Do 2sσ and 3dσ cross in BLi⁷⁺?

An electron in ℝ³ has H = −½Δ − 5/r_A − 3/r_B in atomic units, with A and B fixed R apart. In ξ = (r_A+r_B)/R and η = (r_B−r_A)/R, the level 2sσ has axial angular momentum m = 0, one node in ξ and no node in η, and 3dσ has m = 0, no node in ξ and 2 nodes in η (the names are those of the united atom). Are their energies E(R) ever equal?

Bounds are rounded outwards (lower ones down, upper ones up). The column "apart by at least" and the percentage come from the printed bounds.

2sσ starts from charge 8's 2s as −8 + 80R². At large R, 2sσ becomes A's n = 2 parabolic state with n₁ = 1, n₂ = 0, at −25/8. There it is about −25/8 − 3/R + 9/(5R²).
3dσ starts from charge 8's 3d as −32/9 − (128/189)R². 1sσ, 2pσ and 3dσ never cross, so at large R they end at −25/2 (n = 1 on A), −9/2 (n = 1 on B) and −25/8 (n = 2 on A), 3dσ with parabolic numbers n₁ = 0, n₂ = 1. There it is about −25/8 − 3/R − 9/(5R²).
These series put 2sσ lower at small R and 3dσ lower at large R.

With E = −2p²/R², 2r_Ar_B(H−E) is the sum of X = −∂(ξ²−1)∂ + p²(ξ²−1) − 8Rξ on ξ > 1 and Y = −∂(1−η²)∂ + p²(1−η²) − 2Rη on |η| < 1. 2sσ pairs X's second eigenvalue α with Y's lowest β, and 3dσ the lowest with the third. As α + β grows with p and vanishes at the level, a level is above a trial energy exactly when its α + β > 0 there. On Laguerre and Legendre series, X and Y are diagonal plus a sum of squares. Dropping the squares beyond a cut gives exact floors under α and β, and zeroing the coefficients beyond it gives ceilings.
At R = 1 and p = 1.55, 2sσ has α ≤ −1.1 and β ≤ 0.8, so α + β ≤ −0.3; 3dσ has α ≥ −7.0 and β ≥ 7.2, so α + β ≥ 0.2. So 2sσ < −2(1.55/1)² < 3dσ.
At R = 1.5 and p = 2.3, 2sσ has α ≥ −0.9 and β ≥ 1.2, so α + β ≥ 0.3; 3dσ has α ≤ −9.3 and β ≤ 8.9, so α + β ≤ −0.4. So 3dσ < −2(2.3/1.5)² < 2sσ.
Hence they cross between 1 and 1.5. At 1.5, cuts at N Laguerre and L Legendre terms give:
N | L | 3dσ | 2sσ | apart by at least | time
3 | 4 | [−6.30, −4.90] | [−4.65, −4.55] | 0.25 | 5 ms
3 | 6 | [−5.058, −5.037] | [−4.557, −4.555] | 0.48 | 5 ms

Bisecting [1, 1.5], with cuts that enclose each level to 1/30 of their difference before rounding:
R | 2sσ | 3dσ | lower | N, L (each the larger of the two levels')
1.2 | [−4.804, −4.803] | [−4.821, −4.820] | 3dσ | 4, 7
1.1 | [−4.91, −4.90] | [−4.70, −4.68] | 2sσ | 3, 6
1.15 | [−4.857, −4.853] | [−4.758, −4.757] | 2sσ | 3, 7
1.18 | [−4.824, −4.823] | [−4.797, −4.796] | 2sσ | 4, 7
1.19 | [−4.8134, −4.8131] | [−4.8085, −4.8083] | 2sσ | 4, 7
1.195 | [−4.8085, −4.8082] | [−4.8145, −4.8143] | 3dσ | 4, 7
1.192 | [−4.81124, −4.81122] | [−4.81076, −4.81074] | 2sσ | 5, 8
A crossing lies in [1.192, 1.195], a range of 0.25%. The product RE falls as R grows, by the virial theorem, so the energy there is between 1.195×(−4.8083)/1.192 ≥ −4.821 and 1.192×(−4.8112)/1.195 ≤ −4.799, using long cuts for 2sσ's floor at 1.195 and its ceiling at 1.192.

There, uncertified, 2sσ has kinetic energy 3.64, ⟨ξ⟩ = 1.78 and ⟨η⟩ = 0.68 in its eigenfunctions of X and Y, and 3dσ has 6.25, 1.43 and −0.05, so the slopes differ by 2.61/1.19 ≈ 2.2. Both have m = 0, yet the non-crossing rule fails, because α is a further conserved quantity: about −0.931 for 2sσ and −7.80 for 3dσ.

Since RE falls, on a stretch [x, y] the difference 2sσ − 3dσ is at least (y × 2sσ's floor at y − x × 3dσ's ceiling at x)/y:
on [2.65, 3], (2.65×4.57 − 3×3.96)/3 ≥ 0.0768;
on [2.28, 2.65], (2.28×4.8 − 2.65×4.05)/2.65 ≥ 0.0798;
on [1.95, 2.28], (1.95×4.97 − 2.28×4.17)/2.28 ≥ 0.0806;
on [1.7, 1.95], (1.7×5.05 − 1.95×4.3)/1.95 ≥ 0.102;
on [1.53, 1.7], (1.53×5.04 − 1.7×4.43)/1.7 ≥ 0.106;
on [1.5, 1.53], (1.5×5.03 − 1.53×4.54)/1.53 ≥ 0.391.
That excludes a crossing from 1.5 to 3.